Free energy of the three-species Widom–Rowlinson gas on the hyperhoneycomb lattice

The infinite hyperhoneycomb lattice has sites A, B, C and D in each cell (x,y,z). The bonds are A–B, A–B(0,−1,0), A–D(0,0,−1), B–C, C–D, C–D(−1,0,0) and their translates, where a bare letter means cell 0. Each site is empty (0, with n = 0) or holds a particle a, b or c (n = 1). cᵢⱼ is 1 for two particles of different species and otherwise 0. The Boltzmann weight has a factor (1 − cᵢⱼ) for each bond and 6^nᵢ for each site. Z sums these weights on a box of N sites with free boundaries. Bound p = lim (ln Z)/N, which is −βf per site.

Bounds are rounded outwards (lower ones down, upper ones up), and the gaps between them come from the printed numbers.

Give the states 0, a, b, c independent probabilities (1/7, 0, 6/7, 0) on every site, which breaks no exclusion. By Gibbs–Bogoliubov, p is at least any state's entropy plus its mean log weight, here 0.41012 + (6/7) ln 6, so p ≥ 1.9459.

Order the sites by z, then y, then x, then letter, and write the weight as a product of one factor W per site, which depends on that site and on a few earlier ones, its shield. Summing over the last site turns its W into a number R(shield), and so on backwards, so each site multiplies Z by between min R and max R. Moving a positive factor from some sites in one W to their translates in another leaves p unchanged, and can make R more even. Each site is numbered 0, and its shield 1, 2, … is the first k of its list, but always includes those before the semicolon, with which it interacts.
A: B(0,−1,0), D(0,0,−1); D(−1,0,0), D(0,1,−1), D(0,2,−1), D(1,1,−1), D(0,−1,0)
B: A; D(−1,0,0), D(0,1,−1), D(0,2,−1), D(1,1,−1), D(0,−1,0), B(1,−1,0)
C: B, D(−1,0,0); D(0,−1,0), D(1,1,−1), B(1,−1,0), D(1,0,−1), D(1,−1,0)
D: C; D(0,−1,0), D(1,1,−1), B(1,−1,0), D(1,0,−1), D(1,−1,0), D(2,1,−1)
Shield states are listed up to permuting the species. States that break an exclusion within the shield cannot occur, and are left out.

With nothing moved, only the sites that interact with site 0 matter.
A: W = (1 − c₀₁)(1 − c₀₂) · 6^n₀, so R(00) = 1 + 3×6 = 19, R(0a) = R(a0) = R(aa) = 1 + 6 = 7, R(ab) = 1.
B: W = (1 − c₀₁) · 6^n₀, so R(0) = 1 + 3×6 = 19, R(a) = 1 + 6 = 7.
C: W = (1 − c₀₁)(1 − c₀₂) · 6^n₀, so R(00) = 1 + 3×6 = 19, R(0a) = R(a0) = R(aa) = 1 + 6 = 7, R(ab) = 1.
D: W = (1 − c₀₁) · 6^n₀, so R(0) = 1 + 3×6 = 19, R(a) = 1 + 6 = 7.
Hence 1 × 7 × 1 × 7 ≤ e^(4p) ≤ 19 × 19 × 19 × 19, and 0.972 ≤ p ≤ 2.945.

At k = 1, move factors from 1 of A to 0 of B; 1 of B to 0 of A; 2 of C to 0 of D and 1 of D to 0 of C.
A: W = (1 − c₀₁)(1 − c₀₂) · 6^n₀ · (5/2)^(−n₀ + n₁), so R(00) = 1 + 3×12/5 = 41/5, R(0a) = 1 + 12/5 = 17/5, R(a0) = R(aa) = 5/2 + 6 = 17/2, R(ab) = 5/2.
B: W = (1 − c₀₁) · 6^n₀ · (2/5)^(n₀ − n₁), so R(0) = 1 + 3×12/5 = 41/5, R(a) = 5/2 + 6 = 17/2.
C: W = (1 − c₀₁)(1 − c₀₂) · 6^n₀ · (5/2)^(−n₀ + n₂), so R(00) = 1 + 3×12/5 = 41/5, R(0a) = R(aa) = 5/2 + 6 = 17/2, R(a0) = 1 + 12/5 = 17/5, R(ab) = 5/2.
D: W = (1 − c₀₁) · 6^n₀ · (2/5)^(n₀ − n₁), so R(0) = 1 + 3×12/5 = 41/5, R(a) = 5/2 + 6 = 17/2.
Hence 5/2 × 41/5 × 5/2 × 41/5 ≤ e^(4p) ≤ 17/2 × 17/2 × 17/2 × 17/2, and 1.510 ≤ p ≤ 2.141.

At k = 2, move factors from 1 of A to 0 of B; 1 of B to 0 of A; 1 of C to 0 of B; 2 of C to 0 of D; 1 of D to 0 of C and 1,2 of C to 0,2 of B.
A: W = (1 − c₀₁)(1 − c₀₂) · 6^n₀ · 3^n₁ · (2/5)^n₀, so R(00) = 1 + 3×12/5 = 41/5, R(0a) = 1 + 12/5 = 17/5, R(a0) = R(aa) = 3 + 36/5 = 51/5, R(ab) = 3.
B: W = (1 − c₀₁) · 6^n₀ · (1/3)^(c₀₂ + n₀) · (5/2)^n₁ · (1/2)^n₀ · (5/3)^(n₀n₂), so R(00) = 4, R(0a) = 1 + 5/3 + 2×5/9 = 34/9, R(a0) = 2×5/2 = 5, R(aa) = 5/2 + 25/6 = 20/3, R(ab) = 5/2 + 25/18 = 35/9.
C: W = (1 − c₀₁)(1 − c₀₂) · 6^n₀ · 2^(n₁ + n₂) · (2/5)^n₀ · (3/5)^(n₁n₂) · 3^c₁₂, so R(00) = 1 + 3×12/5 = 41/5, R(0a) = R(a0) = 2 + 24/5 = 34/5, R(aa) = 12/5 + 144/25 = 204/25, R(ab) = 36/5.
D: W = (1 − c₀₁) · 6^n₀ · (1/2)^n₀ · (5/2)^n₁, and R = 1 + 3×3 = 10 always.
Hence 3 × 34/9 × 34/5 × 10 ≤ e^(4p) ≤ 51/5 × 20/3 × 41/5 × 10, and 1.661 ≤ p ≤ 2.157.

Next, arbitrary moved factors are optimized for each side separately, the lower one by a local search, which tries breaking the symmetry only up to k = 6. The upper bound is then the Markov entropy decomposition, which replaces the entropy per site by that of a site given its shield. Gaps are relative to Δ ≈ 1.96, the midpoint of the best bounds.
k | shield states | p ≥ | p ≤ | gap/Δ | time
1 | 14 | 1.948 | 2.132 | 9.4% | 0.2 s
2 | 20 | 1.950 | 2.088 | 7.0% | 0.2 s
3 | 60 | 1.950 | 2.025 | 3.8% | 0.4 s
4 | 204 | 1.950 | 1.993 | 2.2% | 0.8 s
5 | 748 | 1.950 | 1.977 | 1.4% | 3 s
6 | 2,860 | 1.950 | 1.971 | 1.1% | 15 s
7 | 11,180 | 1.950 | 1.970 | 1.0% | 39 s

The table's best lower bound uses factors that break the symmetry as the product state does. The symmetric ones found give only 1.846. The Bethe approximation, 1.9530, is not excluded by the bounds. At k = 4, the upper bound is 2.945 with nothing moved, 2.132 with one-site factors, 1.999 with pairs and 1.993 with triples, as with all factors.

The local distribution that attains the k = 7 upper bound has, uncertified, ⟨nᵢ⟩ = 0.800, against 0.857 in the product state. With the weight 6^(nᵢ) changed to w^(nᵢ), the bounds on p are these.
w | product state ≥ | k = 4 ≥ | k = 4 ≤
5/2 | 1.070 | 1.337 | 1.386
4 | 1.282 | 1.590 | 1.691
5 | 1.791 | 1.797 | 1.853
6 | 1.945 | 1.950 | 1.993
8 | 2.197 | 2.198 | 2.227
10 | 2.397 | 2.398 | 2.418
20 | 3.044 | 3.0419 | 3.0501